Raising a lower bound with T1 and T2 operators, a few at a time: 7 electrons in 6 orbitals of the ketenyl radical

The ketenyl radical (C₂HO, SMILES [CH]=C=O, with its heavy atoms numbered from the left). It lies along z. Bond lengths in Å: C1–C2 1.25; C2–O 1.18. We keep 7 electrons in 6 localized ROHF/cc-pVDZ orbitals of the doublet, and freeze the other 14. Filled in the mean field: 1 = πy(C2–O), 2 = px(O), 3 = πx(C1–C2). Half filled: 4 = py(C1) + py(C2) − py(O). Empty: 5 = πx*(C1–C2–O), 6 = πy*(C1–C2–O).

Let a_p and b_p remove an up and a down electron from orbital p, and E_pq = a_p†a_q + b_p†b_q. Then H = Σ h_pq E_pq + ½ Σ (pq|rs) (E_pq E_rs − δ_qr E_ps) is defined by these rounded integrals, with h_pq = h_qp and (pq|rs) = (qp|rs) = (rs|pq). Any others are set to zero. That can drop small repulsion integrals, apart from their mean field, which we add to h. With that and the rounding, this H is only a model of the active space. Energies are in millihartree.
h11 = −3219, h22 = −3246, h33 = −2511, h44 = −2490, h55 = −2449, h66 = −2498, h14 = 154, h16 = −81, h23 = −151, h25 = −151, h35 = 255, h46 = 308
(11|11) = 587, (11|22) = 576, (11|33) = 306, (11|44) = 339, (11|55) = 415, (11|66) = 461, (22|22) = 702, (22|33) = 278, (22|44) = 309, (22|55) = 415, (22|66) = 420, (33|33) = 492, (33|44) = 429, (33|55) = 453, (33|66) = 412, (44|44) = 460, (44|55) = 405, (44|66) = 422, (55|55) = 507, (55|66) = 468, (66|66) = 507
(12|12) = 26, (13|13) = 4, (14|14) = 73, (15|15) = 9, (16|16) = 102, (23|23) = 12, (24|24) = 6, (25|25) = 81, (26|26) = 9, (34|34) = 19, (35|35) = 115, (36|36) = 11, (45|45) = 10, (46|46) = 105, (56|56) = 19
(11|14) = −93, (11|16) = 49, (11|23) = 20, (11|25) = 71, (11|35) = −83, (11|46) = −117, (22|14) = −116, (22|16) = 85, (22|23) = 13, (22|25) = 130, (22|35) = −83, (22|46) = −117, (33|14) = 61, (33|16) = −48, (33|25) = −62, (33|35) = 29, (33|46) = 46, (44|14) = 43, (44|16) = −12, (44|23) = −7, (44|25) = −25, (44|35) = 37, (44|46) = 56, (55|14) = 20, (55|16) = −42, (55|23) = 20, (55|25) = −32, (55|35) = −46, (55|46) = −21, (66|14) = 12, (66|16) = −42, (66|23) = 18, (66|25) = −14, (66|35) = −48, (66|46) = −39
(12|13) = 2, (12|15) = 5, (12|24) = −11, (12|26) = 10, (12|34) = 2, (12|36) = −4, (12|45) = −6, (12|56) = 11, (13|15) = −4, (13|26) = −3, (13|34) = 7, (13|36) = −3, (13|56) = 8, (14|16) = −68, (14|25) = −60, (14|35) = 18, (14|46) = 48, (15|24) = −5, (15|26) = 8, (15|34) = −2, (15|36) = 6, (15|45) = 2, (15|56) = −5, (16|23) = −17, (16|25) = 67, (16|35) = 30, (16|46) = −2, (23|25) = −10, (23|35) = −33, (23|46) = −20, (24|26) = −6, (24|34) = −2, (24|36) = −2, (24|56) = −3, (25|35) = −2, (25|46) = −35, (26|34) = −3, (26|45) = −2, (26|56) = −2, (34|36) = 4, (34|45) = 7, (34|56) = 12, (35|46) = 82, (36|45) = 9, (36|56) = −4

E₀ is the lowest energy of this finite-basis H for 7 electrons with total spin 1/2. ⟨H⟩ is linear in the moments γ_pq = ⟨E_pq⟩ and Γ(pq|rs) = ⟨E_pq E_rs⟩ − δ_qr γ_ps, the spin-free one- and two-electron reduced density matrices (RDMs). As H is real, we can take the state to be real, with γ_pq = γ_qp and Γ(pq|rs) = Γ(rs|pq) = Γ(qp|sr). Minimizing ⟨H⟩ over all values of the moments that meet a chosen set of necessary conditions is a semidefinite program, and gives a lower bound (the variational 2-RDM method, or bootstrap).

Our operators are the excitations E_pq, the triplet excitations M_pq = √6 b_p†a_q, the singlet pairs S_pq = b_q a_p + b_p a_q, the triplet pairs T_pq = √6 a_q a_p, the hole pairs S† and T†, and c_p = √2 a_p and c†. The square roots only clear fractions. Averaging a state over all directions of its spin leaves γ and Γ unchanged, so we always do so, for trial states too. Then γ and Γ determine the averages of our operators' products, through ⟨a_p†a_q⟩ = γ_pq/2, ⟨a_p†b_r†b_s a_q⟩ = [2Γ(pq|rs) + Γ(ps|rq)]/6 and ⟨a_p†a_r†a_s a_q⟩ = [Γ(pq|rs) − Γ(ps|rq)]/6, and the same with a and b exchanged.

The N-representability conditions that we impose are:
- Sum rules, two for the number of electrons and one for the total spin: Σ γ_pp = 7, Σ_r Γ(pq|rr) = 6γ_pq and Σ Γ(pq|qp) = −12.
- The square O†O has ⟨O†O⟩ ≥ 0 for every real combination O of the operators in a chosen basis, so that their moment matrix ⟨A†B⟩ is positive semidefinite. It has a block for each type of operator, and the constant 1 counts as type E. Complete blocks give the P (S, T), Q (S†, T†) and G (E, M) conditions.

For a cubic operator O, the three-body terms cancel in the anticommutator {O†, O} = O†O + OO†, which we take as its square. So ⟨{O†, O}⟩ ≥ 0 is one more condition on the same moments (Erdahl). Cubic operators in the basis get blocks of their own, with entries ⟨{A†, B}⟩. The blocks Ec and Ma hold the products E_pq c_r (spin 1/2) and M_pq a_r (spin 3/2), and if complete they give the T2 condition. Sc and Ta hold S_pq c_r (spin 1/2) and T_pq a_r (spin 3/2), and give T1. Not all are independent, as S_pq c_r + S_qr c_p + S_rp c_q = 0. As in the T2′ condition, block Ec can also take linear operators L′ and L″, through ⟨(O + L′)†(O + L′) + (O + L″)(O + L″)†⟩ ≥ 0. We still write this as ⟨{O†, O}⟩, counting L′ and L″ among O's terms and marking them, as in c1′ and c1″.

This H is small enough to diagonalize, so we do that first. To make a trial state, we take the main kets of the exact lowest state, and optimize and round their amplitudes. This trial state, which we don't normalize, gives an upper bound. In its kets, pq creates the singlet pair a_p†b_q† + a_q†b_p†, pp creates a_p†b_p†, and a lone p creates a_p†.
ψ = 500|11 22 33 4⟩ − 65|22 33 44 1⟩ − 56|11 22 55 4⟩ + 41|22 33 46 1⟩ − 41|22 33 66 4⟩ − 36|22 33 44 6⟩ − 31|11 22 35 6⟩ − 30|25 33 44 1⟩ − 25|11 33 55 4⟩ + 19|22 35 44 1⟩ + 16|11 22 45 3⟩ + 15|11 25 33 6⟩ + 15|16 22 33 4⟩ − 14|16 25 33 4⟩ − 11|11 22 55 6⟩ + 10|22 44 55 1⟩ − 9|11 22 33 6⟩ + 7|11 22 44 6⟩ − 7|11 23 55 4⟩ − 7|11 25 33 4⟩ − 7|16 22 35 4⟩ − 7|22 46 55 1⟩ + 7|22 55 66 4⟩ − 7|25 33 44 6⟩ + 7|25 33 46 1⟩ − 7|33 44 55 1⟩ + 6|11 22 56 3⟩ − 6|11 22 66 4⟩ + 6|22 33 66 1⟩ + 6|22 35 44 6⟩ − 6|25 33 66 4⟩ + 5|11 33 55 6⟩ + 5|13 22 56 4⟩ − 5|16 33 55 4⟩ + 4|11 23 44 6⟩ − 4|11 23 55 6⟩ − 4|22 35 66 1⟩ + 4|22 44 55 6⟩ − 4|22 55 66 1⟩ + 3|12 33 44 5⟩ + 3|12 33 56 4⟩ + 3|14 23 55 6⟩ − 3|22 45 66 3⟩ − 3|23 44 55 1⟩
Its energy is U ≈ −12119.594, and its correlation energy, counted from its first ket, is 71. The orbitals hold 1.93, 1.98, 1.96, 1.02, 0.06 and 0.05 electrons. By the gap we mean U minus the lower bound, and by a gain or loss a rise or fall of the lower bound. We also use E₀ to judge our progress and decide when to stop.

We start with every linear and quadratic operator in the basis. The bound is then −12149.48.

At each step we look for single operators or small groups that would rule out the current minimizer, and shortlist them, mainly by cheap estimates that use ψ. We try each candidate by solving again, and keep the one that raises the bound most per operator. Those that we show or work through are picked afterwards: the winner, and a sample that favours large gains and violations. Choices are made before rounding, and ties or very near ties are broken arbitrarily. Gains, losses and computed bounds follow from the rounded gaps, so a very small gain or loss shows as zero. Moments, matrix entries, weights and other diagnostics are each rounded from unrounded values, so they can disagree in the last digits, or show as zero when small. Numbers are computed in floating point unless they are called proved. Proved bounds are rounded outwards, and the windows between them come from the printed numbers, as do percentages. By the minimizer we mean the optimal moments, taken near their analytic centre if they aren't unique.

The dual solution is a certificate: it writes ⟨H⟩ as the bound plus nonnegative terms, such as weighted squares. A term's slack is its value in ψ, so the slacks add up to the gap and show where the bound, or ψ, falls short. In a tight certificate, an operator's square can therefore have a large weight only if the operator nearly annihilates ψ. A certificate's split into squares isn't unique, so squares that we quote in different places can come from different splits. If a square averages to −v at the minimizer, forcing it up to zero should raise the bound by about kv²/2, where k is its stiffness. A new operator often gains more than that, since it allows other squares too. One extra solve gives the stiffness of every square: 1/k = gᵀ(∇²Φ)⁻¹g, where g is the gradient of that average with respect to the independent moments, and Φ = −μ Σ log det is the interior-point solver's barrier, summed over the blocks and scalar inequalities, at the central path's point with μ = gap/200.

Step 1. The gap is 29.89. We try 23 candidates, and show 9.
Slack in each block or other part of the certificate, leaving out any that rounds to zero: E 15.9, M 3.5, S 1.3, S† 5.1, T 2.9, T† 1.2.
Terms with most slack, taking at most one from each block: the square of E46 + 0.85 E35 + 0.84 E44 − 2.45 + … with weight 134 has 6; the square of S44† + 0.45 S11† − 0.39 S16† + 0.25 S22† + … with weight 28 has 1.9; the square of T35 + 0.7 T46 − 0.37 T25 + 0.04 T16 + … with weight 20 has 1.7.
(a) The minimizer has Γ(55|55) = 0.056 (0.033 in ψ) and Γ(25|52) = 0.006 (−0.026 in ψ; coefficient 81 in ⟨H⟩). For A = M52a5,
⟨{A†, A}⟩ = 3γ55 − Γ(22|55) − 2Γ(25|52) − 3Γ(55|55) = −0.035
So O = A has ⟨{O†, O}⟩ = −0.035, against 0.046 in ψ.
Adding M52a5 would give the enlarged matrix the lowest eigenvalue −0.035, whose eigenvector's square has stiffness 570, which suggests a gain of 0.35. It gains 0.50.
(b) The minimizer has γ44 = 1.44 (1.02 in ψ). For A = T14a6,
⟨{A†, A}⟩ = 6 − 3γ11 − 3γ44 − 3γ66 + Γ(11|44) + Γ(11|66) − Γ(14|41) − Γ(16|61) + Γ(44|66) − Γ(46|64) = −0.08
So O = A has ⟨{O†, O}⟩ = −0.080, against 0.0020 in ψ.
Adding T14a6 would give eigenvalue −0.082 and stiffness 670, so we expect 2.3. It gains 3.87.
Gains from other candidates: E13c2 and E63c5 → 1.45; E13c2, E63c5 and E65c2 → 1.88; M21a4, M31a4 and M54a6 → 1.24; S14c6 → 0.16; S15c3 → 0.01; S23c5 → 0.66; T23a5 → 3.71.
We keep T14a6.

Step 2. The gap is 26.02. We try 25 candidates, and show 8.
The minimizer has Γ(55|55) = 0.052 (0.033 in ψ) and Γ(25|52) = 0.006 (−0.026 in ψ; coefficient 81 in ⟨H⟩). For A = M52a5, B = M53a5 and C = M64a5,
⟨{A†, A}⟩ = 3γ55 − Γ(22|55) − 2Γ(25|52) − 3Γ(55|55) = −0.03
⟨{A†, B}⟩ = −Γ(23|55) − 2Γ(25|53) = 0.04, ⟨{B†, B}⟩ = 3γ55 − Γ(33|55) − 2Γ(35|53) − 3Γ(55|55) = −0.02
⟨{A†, C}⟩ = −2Γ(24|65) − Γ(25|64) = 0.00, ⟨{B†, C}⟩ = −2Γ(34|65) − Γ(35|64) = 0.04, ⟨{C†, C}⟩ = 3γ66 + Γ(44|55) − 2Γ(44|66) − Γ(45|54) − Γ(46|64) − 2Γ(55|66) − Γ(56|65) = 0.10
So O = A − B + 0.3C has ⟨{O†, O}⟩ = −0.15, against 0.077 in ψ.
Adding M52a5, M53a5 and M64a5 would give eigenvalue −0.076 and stiffness 590, so we expect 1.7. They gain 2.02, and separately they gain 0.71, 0.21 and 0.00.
Other candidates:
add | lowest eigenvector of the enlarged matrix | eigenvalue −v | eigenvector's square in ψ | k | kv²/2 | gain
E63c5 | E63c5 | −0.025 | 0.045 | 470 | 0.15 | 0.16
M52a5, M53a5 | 0.8 M52a5 − 0.7 M53a5 | −0.070 | 0.034 | 580 | 1.4 | 1.63
M63a5 | M63a5 | −0.019 | 0.055 | 280 | 0.05 | 0.05
M64a6 | M64a6 | −0.0063 | 0.073 | 200 | <0.01 | 0.01
S13c5, S15c3, S36c2 | 0.7 S15c3 − 0.7 S13c5 + 0.3 S36c2 | −0.073 | 0.030 | 300 | 0.80 | 0.90
S23c5 | S23c5 | −0.0044 | 0.034 | 360 | <0.01 | 0.00
T23a5 | T23a5 | −0.048 | 0.0042 | 630 | 0.73 | 1.31
We keep T23a5, which takes three electrons from px(O), πx(C1–C2) and πx*(C1–C2–O). Since T23a5 takes an electron from the nearly empty πx*(C1–C2–O), and its adjoint puts an electron into the nearly full px(O), both nearly annihilate ψ, and its square averages to only 0.0042 there.

Step 3. The gap is 24.71. We try 31 candidates, and show 4.
Gains from some candidates: E63c5 → 0.02; M64a6 → 0.55; T13a5, T23a6 and T24a5 → 2.64; T13a6 → 0.04.
A larger group can help where its members can't. So when progress is slow, we may also add many of a block's operators at once, and repeatedly drop those that the certificate needs least. Of the groups along the way that are small enough for one step (never over 14) and keep over 15% of the gain that the pruning starts with, we take the one that gains most per operator. Blocks that are hardly violated or lack fewer than four operators are left out. A dash means that the operators added gain too little to be worth pruning, or that pruning left no such group. In blocks Ec, Ma and Sc the pruning starts from only 64 of the missing operators.
block | lowest eigenvalue if complete | missing operators | gain from all | group left by pruning | its gain | per operator
Ec | −0.11 | 228 | 22.44 | E11c4, E11c6, E22c6, E33c4, E44c4, E53c4, E64c4, c4′, c6″ | 2.16 | 0.24
Ma | −0.092 | 90 | 6.83 | M63a5, M64a6 | 1.04 | 0.52
Sc | −0.11 | 90 | 8.30 | S13c6, S15c4, S23c5, S24c6, S26c4 | 1.79 | 0.36
Ta | −0.086 | 18 | 5.69 | T13a6, T14a5, T24a6 | 2.55 | 0.85
We keep T13a5, T23a6 and T24a5.

Step 4. The gap is 22.07. We try 40 candidates, and show 9.
Terms with most slack: the square of E46 + 0.8 E35 + 0.7 E44 − 1.92 + … with weight 159 has 5; the square of S44† + 0.69 S11† + 0.53 S22† − 0.49 S16† + … with weight 23 has 1.7.
The minimizer has Γ(22|33) = 3.14 (3.87 in ψ) and Γ(23|32) = −1.58 (−1.93 in ψ; coefficient 12 in ⟨H⟩). For A = T23a5 and B = T12a6,
⟨{A†, A}⟩ = 6 − 3γ22 − 3γ33 − 3γ55 + Γ(22|33) + Γ(22|55) − Γ(23|32) − Γ(25|52) + Γ(33|55) − Γ(35|53) = 0
⟨{A†, B}⟩ = −Γ(13|65) + Γ(15|63) = 0.016, ⟨{B†, B}⟩ = 6 − 3γ11 − 3γ22 − 3γ66 + Γ(11|22) + Γ(11|66) − Γ(12|21) − Γ(16|61) + Γ(22|66) − Γ(26|62) = 0.049
So O = A − 0.3B has ⟨{O†, O}⟩ = −0.0052, against 0.010 in ψ.
Adding T12a6 would give eigenvalue −0.0049 and stiffness 2900, so we expect 0.03. It gains 0.11.
Other candidates:
add | eigenvector | −v | in ψ | k | kv²/2 | gain
M11a2, M52a5, M53a5 | 0.8 M52a5 − 0.5 M53a5 + 0.3 M11a2 | −0.039 | 0.038 | 430 | 0.33 | 0.45
M52a5 | M52a5 | −0.013 | 0.046 | 400 | 0.03 | 0.04
M64a6 | M64a6 | −0.030 | 0.073 | 320 | 0.14 | 0.20
S15c4, S24c6, S26c4 | 0.7 S26c4 − 0.6 S24c6 − 0.3 S15c4 | −0.039 | 0.043 | 320 | 0.24 | 0.37
T12a3, T23a4, T34a5 | 0.6 T34a5 + 0.5 T13a5 + 0.4 T23a6 + 0.4 T24a5 + … | −0.038 | 0.018 | 870 | 0.63 | 1.19
T12a5 | 0.5 T13a5 + 0.5 T23a6 − 0.5 T12a5 + 0.4 T24a5 + … | −0.017 | 0.016 | 1600 | 0.23 | 0.51
T12a5, T23a4, T34a5 | 0.5 T23a6 + 0.5 T34a5 + 0.4 T13a5 + 0.4 T24a5 + … | −0.038 | 0.018 | 1100 | 0.79 | 1.40
T34a5 | 0.6 T34a5 + 0.5 T13a5 + 0.4 T23a6 + 0.4 T24a5 + … | −0.025 | 0.016 | 930 | 0.29 | 0.62
We keep T34a5. Since T34a5 takes an electron from the nearly empty πx*(C1–C2–O), and its adjoint puts an electron into the nearly full πx(C1–C2), both nearly annihilate ψ, and its square averages to only 0.044 there. The new certificate has T34a5 in the square of T13a5 + 0.93 T14a6 + 0.9 T24a5 + 0.42 T34a5 + …, with weight 23, and its cross terms with T34a5 supply 58 of the coefficient 308 of γ14 in ⟨H⟩.

Step 5. The gap is 21.45. We try 39 candidates, and show 8.
The minimizer has Γ(22|23) = 0.18 (0.01 in ψ; coefficient 26 in ⟨H⟩) and γ22 = 1.86 (1.98 in ψ). For A = M22a5, B = M23a5 and C = M65a6,
⟨{A†, A}⟩ = 3γ22 − 3Γ(22|22) − Γ(22|55) − 2Γ(25|52) = 0.300
⟨{A†, B}⟩ = −3Γ(22|23) + Γ(23|55) − Γ(25|53) = −0.518, ⟨{B†, B}⟩ = 3γ22 − 2Γ(22|33) − 2Γ(22|55) − Γ(23|32) − Γ(25|52) + Γ(33|55) − Γ(35|53) = 0.88
⟨{A†, C}⟩ = Γ(22|66) + 2Γ(26|62) = −0.027, ⟨{B†, C}⟩ = Γ(23|66) + 2Γ(26|63) = −0.009, ⟨{C†, C}⟩ = 3γ66 − Γ(55|66) − 2Γ(56|65) − 3Γ(66|66) = 0.03
So O = A + 0.6B + 0.6C has ⟨{O†, O}⟩ = −0.033, against 0.046 in ψ.
Adding M22a5, M23a5 and M65a6 would give eigenvalue −0.020 and stiffness 370, so we expect 0.07. They gain 0.10, though none of them helps alone.
Other candidates:
add | eigenvector | −v | in ψ | k | kv²/2 | gain
M52a5, M53a5 | 0.8 M52a5 − 0.5 M53a5 | −0.022 | 0.034 | 370 | 0.09 | 0.13
M54a5, M64a6 | 0.9 M64a6 + 0.3 M54a5 | −0.031 | 0.068 | 470 | 0.23 | 0.37
M64a6 | M64a6 | −0.019 | 0.073 | 340 | 0.06 | 0.10
S15c3, S24c5, S26c3 | 0.7 S15c3 − 0.5 S26c3 + 0.4 S24c5 | −0.018 | 0.021 | 1100 | 0.18 | 0.35
S24c6, S26c4 | 0.7 S26c4 − 0.7 S24c6 | −0.019 | 0.056 | 230 | 0.04 | 0.06
S24c6, S26c4, S45c1 | 0.7 S24c6 − 0.7 S26c4 − 0.3 S45c1 | −0.031 | 0.043 | 300 | 0.14 | 0.22
T12a5 | 0.5 T23a6 + 0.5 T24a5 + 0.5 T13a5 − 0.5 T12a5 + … | −0.016 | 0.018 | 1500 | 0.19 | 0.44
We keep T12a5, which takes three electrons from πy(C2–O), px(O) and πx*(C1–C2–O). The new certificate has T12a5 in the square of T13a5 + 0.97 T24a5 + 0.94 T23a6 − 0.4 T12a5 + …, with weight 21, and its cross terms with T12a5 supply −16 of the coefficient −22 of Γ(12|24) in ⟨H⟩.

Step 6. The gap is 21.01. We try 38 candidates, and show 8.
The minimizer has Γ(55|55) = 0.051 (0.033 in ψ) and Γ(25|52) = −0.002 (−0.026 in ψ; coefficient 81 in ⟨H⟩). For A = M52a5 and B = M53a5,
⟨{A†, A}⟩ = 3γ55 − Γ(22|55) − 2Γ(25|52) − 3Γ(55|55) = −0.011
⟨{A†, B}⟩ = −Γ(23|55) − 2Γ(25|53) = 0.034, ⟨{B†, B}⟩ = 3γ55 − Γ(33|55) − 2Γ(35|53) − 3Γ(55|55) = 0.02
So O = A − 0.6B has ⟨{O†, O}⟩ = −0.045, against 0.046 in ψ.
Adding M52a5 and M53a5 would give eigenvalue −0.032 and stiffness 400, so we expect 0.20. They gain 0.32, and separately they gain 0.03 and 0.00.
Other candidates:
add | eigenvector | −v | in ψ | k | kv²/2 | gain
M52a5, M53a5, M62a6 | 0.9 M52a5 − 0.5 M53a5 + 0.2 M62a6 | −0.038 | 0.034 | 480 | 0.35 | 0.55
M64a6 | M64a6 | −0.018 | 0.073 | 340 | 0.06 | 0.10
S24c6, S26c1, S26c4, S45c1 | 0.6 S26c4 − 0.6 S24c6 + 0.3 S26c1 + 0.3 S45c1 | −0.039 | 0.045 | 330 | 0.25 | 0.44
T12a3, T23a4 | 0.5 T24a5 + 0.5 T23a6 + 0.5 T13a5 + 0.4 T34a5 + … | −0.014 | 0.013 | 3400 | 0.33 | 0.68
T12a3, T23a4, T25a6, T35a6 | 0.7 T25a6 + 0.5 T35a6 + 0.4 T34a5 + 0.2 T13a5 + … | −0.030 | 0.016 | 790 | 0.36 | 1.61
T12a3, T23a4, T35a6 | 0.5 T23a6 + 0.5 T13a5 + 0.5 T34a5 + 0.5 T24a5 + … | −0.018 | 0.013 | 2500 | 0.41 | 0.98
T23a4, T25a6, T35a6 | 0.8 T25a6 + 0.5 T35a6 + 0.3 T34a5 + 0.2 T14a6 + … | −0.028 | 0.018 | 680 | 0.27 | 0.96
We keep T12a3, T23a4, T25a6 and T35a6.

At steps 4 and 5 we also tried adding many operators at once and pruning them, but got no better small group. With 11 operators added, the bound is −12138.99 and the gap is 19.40. We stop here, after trying two more steps and undoing them, because they gain little per operator. The first one's best candidate, S13c6, S15c4, S24c6, S26c1 and S26c4, would gain 0.81, which is only 0.16 per operator. Adding many operators at once and pruning them gives no better small group.

To judge what completing one block would gain, we can add up kv²/2 over the negative eigenvectors that it would have at the last minimizer:
block | lowest eigenvalue | Σ kv²/2 | gain
Ec | −0.13 | 48 | 17.20
Ma | −0.061 | 8.7 | 3.78
Sc | −0.10 | 8.7 | 4.67
Ta | −0.025 | 0.26 | 0.38
Completing every cubic block would leave a gap of 2.183.

To see which of the first 5 choices still matter, we take each out of the final basis in turn:
operators | gain when added | loss if removed now
T14a6 | 3.87 | 4.17
T23a5 | 1.31 | 1.19
T13a5, T23a6, T24a5 | 2.64 | 5.24
T34a5 | 0.62 | 1.53
T12a5 | 0.44 | 1.10

The sum-of-squares certificate for the conditions that we chose, rounded to rational numbers and verified in exact arithmetic, proves E₀ ≥ −12139.00. These are some of its main squares:
weight | operator | slack
217 | E33 + 0.83 E44 + 0.63 E14 − 3.4 + … | 3.0
132 | E35 + 0.73 E16 + 0.5 E25 + 0.37 E46 + … | 2.7
87 | E46 − 0.38 E11 + 0.27 E44 + 0.48 + … | 1.9
58 | S11† − 0.45 S14† + 0.23 S16† − 0.23 S46† + … | 0.5
29 | T23a6 + 0.96 T13a5 + 0.94 T24a5 + 0.54 T34a5 + … | 0.6
14 | T25a6 + 0.66 T35a6 + 0.56 T34a5 − 0.32 T24a5 + … | 0.5
To see why S11† and S46† go together, note that S11†|22 33 44 6⟩ = −2 S46†|11 22 33 4⟩. These kets have amplitudes −36 and 500 in ψ, so they cancel in S11† − 0.14 S46†. Its square averages to 0.030 in ψ, against 0.048 for S11† alone.

With the trial state, we have proved −12139.00 ≤ E₀ ≤ −12119.59, a window of 19.41, or 27% of ψ's correlation energy. Our earlier diagonalization gave E₀ ≈ −12120.21, so the lower bound is off by 18.79 and the upper by 0.62.